A static Holstein distortion of the extended Hubbard model on a chain with four-rings, pentagons and eight sites per cell at n = 1

Spin-½ electrons move on an infinite one-dimensional lattice with sites A, B, C, D, E, F, G and L in each cell. Each cell's bonds, with the far end's cell offset in brackets, are of three types:
  α: A–C, B–C, B–G, C–E, E–G, F–G, F–C(1), G–A(1)
  β: C–D, G–L
  γ: D–L, L–D(1)
Coordination numbers are 2 for A, B, E and F, 5 for C and G, and 3 for D and L.

  H = Σ_bonds [−t T_ij + V q_i q_j] + Σ_sites (U/2) q_i²,

with T_ij = Σ_σ (c†_iσ c_jσ + h.c.) and q_i = n_i − 1. Here t = 1, V = 1.5 and U = 1. There is n = 1 electron per site, and e is the ground-state energy per site. A static distortion adds u n_i to H on A and F, and subtracts it on B and E, at an elastic cost Ku² per site, with |u| ≤ 4. For which K does the minimum of Φ = e(u) + Ku² provably lie at u ≠ 0, and where?

Bounds on e, Φ and |u| are rounded outwards (lower ones down, upper ones up), and the limits on K down. Gaps come from the printed numbers.

Lower bounds come from Anderson's argument. In a symmetry-averaged state equivalent terms have equal means, so one cell of H − μ Σ q_i has the same mean as any cluster operator h with the same total coefficient for each type of term. That mean is at least the lowest level of h over all particle numbers, or the sum of these if several clusters share h. The equivalent sites are A ~ B ~ E ~ F, C ~ G and D ~ L. At u ≠ 0 only the symmetries that keep the distortion count, so some types split. The coefficients are optimized on the sites A0 B0 C0 D0 (I) and D0 G0 L0 D1 (II), and then on B0 C0 D0 E0 F0 G0 L0 D1, there with T_ij and S_i·S_j allowed on further pairs (S_i the spin at i), in 7 s a point. Sites are named by position, so B1 is site B of cell 1. Upper bounds are from matrix-product states of bond dimension up to 56. The gap between the two is given relative to the energy 1.492 that the undistorted trial state gains over uncorrelated sites, filled at random so as to minimize just the on-site terms. At u = 0 these have energy 0.

At u = 0, with sites numbered from 1 as listed, the coefficients on four sites, at μ = 0, round to
  h on I = −8(T_13 + T_23)/2 − 1.5 T_34 + 2(q_1² + q_2²)/2 + 0.65 q_3² + 1.7 q_4² + 12(q_1 q_3 + q_2 q_3)/2 + 2.53 q_3 q_4.
  h on II = −0.5 T_23 − 2(T_13 + T_34)/2 + 0.35 q_2² + 1.65(q_1² + q_4²)/2 − 2.35 q_3² + 0.47 q_2 q_3 + 3(q_1 q_3 + q_3 q_4)/2.
With 0, 1, 2, … electrons the lowest levels are about 18.88, 0.68, −14.954, −14.951, −13.77, −14.951, −14.954, 0.68, 18.88 on I; 3.12, −0.17, −4.747, −4.744, −4.745, −4.744, −4.747, −0.17, 3.12 on II. The proved minima give e ≥ [−14.9541 − 4.7473]/8 ≥ −2.463.

At u = 2, the coefficients on four sites, at μ = 0, round to
  h on I = −4 T_13 − 4 T_23 − 1.37 T_34 + q_1² + q_2² + 0.9 q_3² + 0.75 q_4² + 6 q_1 q_3 + 6 q_2 q_3 + 2.87 q_3 q_4 + 4 q_1 − 4 q_2.
  h on II = −0.63 T_23 − T_13 − T_34 + 0.1 q_2² + 0.69 q_1² − 1.13 q_3² + 0.69 q_4² + 0.13 q_2 q_3 + 1.5 q_1 q_3 + 1.5 q_3 q_4.
The levels are about 18.52, −0.40, −16.241, −16.07, −16.242, −16.07, −16.241, −0.40, 18.52 on I; 3.48, −0.09, −4.059, −4.057, −4.055, −4.057, −4.059, −0.09, 3.48 on II. The proved minima give e ≥ [−16.2421 − 4.0587]/8 ≥ −2.538.

The table's other lower bounds, including all those on 8 sites, come from separate certificates that are not shown. Unless stated otherwise, what follows uses the better lower bound in each row.
u | lower bound, 4 sites | lower bound, 8 sites | upper bound | gap
0 | −2.463 | −1.991 | −1.492 | 33%
0.25 | −2.464 | −2.153 | – | –
0.5 | −2.466 | −2.156 | −1.509 | 43%
1 | −2.476 | −2.170 | −1.639 | 36%
1.5 | −2.494 | −2.201 | −1.792 | 27%
2 | −2.538 | −2.284 | −1.962 | 22%
2.5 | −2.636 | −2.415 | −2.145 | 18%
3 | −2.780 | −2.568 | −2.341 | 15%
4 | −3.111 | −2.917 | – | –

The lattice distorts if some trial state has Φ below the lower bound at u = 0:
  u = 0.5: −1.509 is too high
  u = 1: −1.639 is too high
  u = 1.5: −1.792 is too high
  u = 2: −1.962 is too high
  u = 2.5: (−1.991 + 2.145)/2.5² proves it for K < 0.024
  u = 3: (−1.991 + 2.341)/3² proves it for K < 0.038
So u ≠ 0 for every K < 0.038. The bound from four sites would prove nothing. If the trial energy at u = 0 were exact, the limit would be 0.147.

A symmetry reverses u, and e is concave in u since H is linear in it. So between grid points e lies above the chords of the lower bounds. At K = 0.031 the best trial state has Φ ≤ −2.341 + 0.031 × 3² ≤ −2.062.
range of u | slope of the chord | Φ is at least | verdict
0 to 0.25 | −0.648 | −2.152 | possible
0.25 to 0.5 | −0.012 | −2.152 | possible
0.5 to 1 | −0.028 | −2.149 | possible
1 to 1.5 | −0.062 | −2.139 | possible
1.5 to 2 | −0.166 | −2.160 | possible
2 to 2.5 | −0.262 | −2.222 | possible
2.5 to 3 | −0.306 | −2.289 | possible
3 to 4 | −0.349 | −2.421 | possible
Solving for the crossings, and rounding outwards, leaves 0.11 ≤ |u| ≤ 4.

At K = 0.021, u = 3 gives Φ ≤ −2.152, which leaves 1.18 ≤ |u| ≤ 4. At K = 0.06, u = 3 gives Φ ≤ −1.801, which leaves every u. At K = 0.2, u = 0 gives Φ ≤ −1.492, which leaves |u| ≤ 1.99.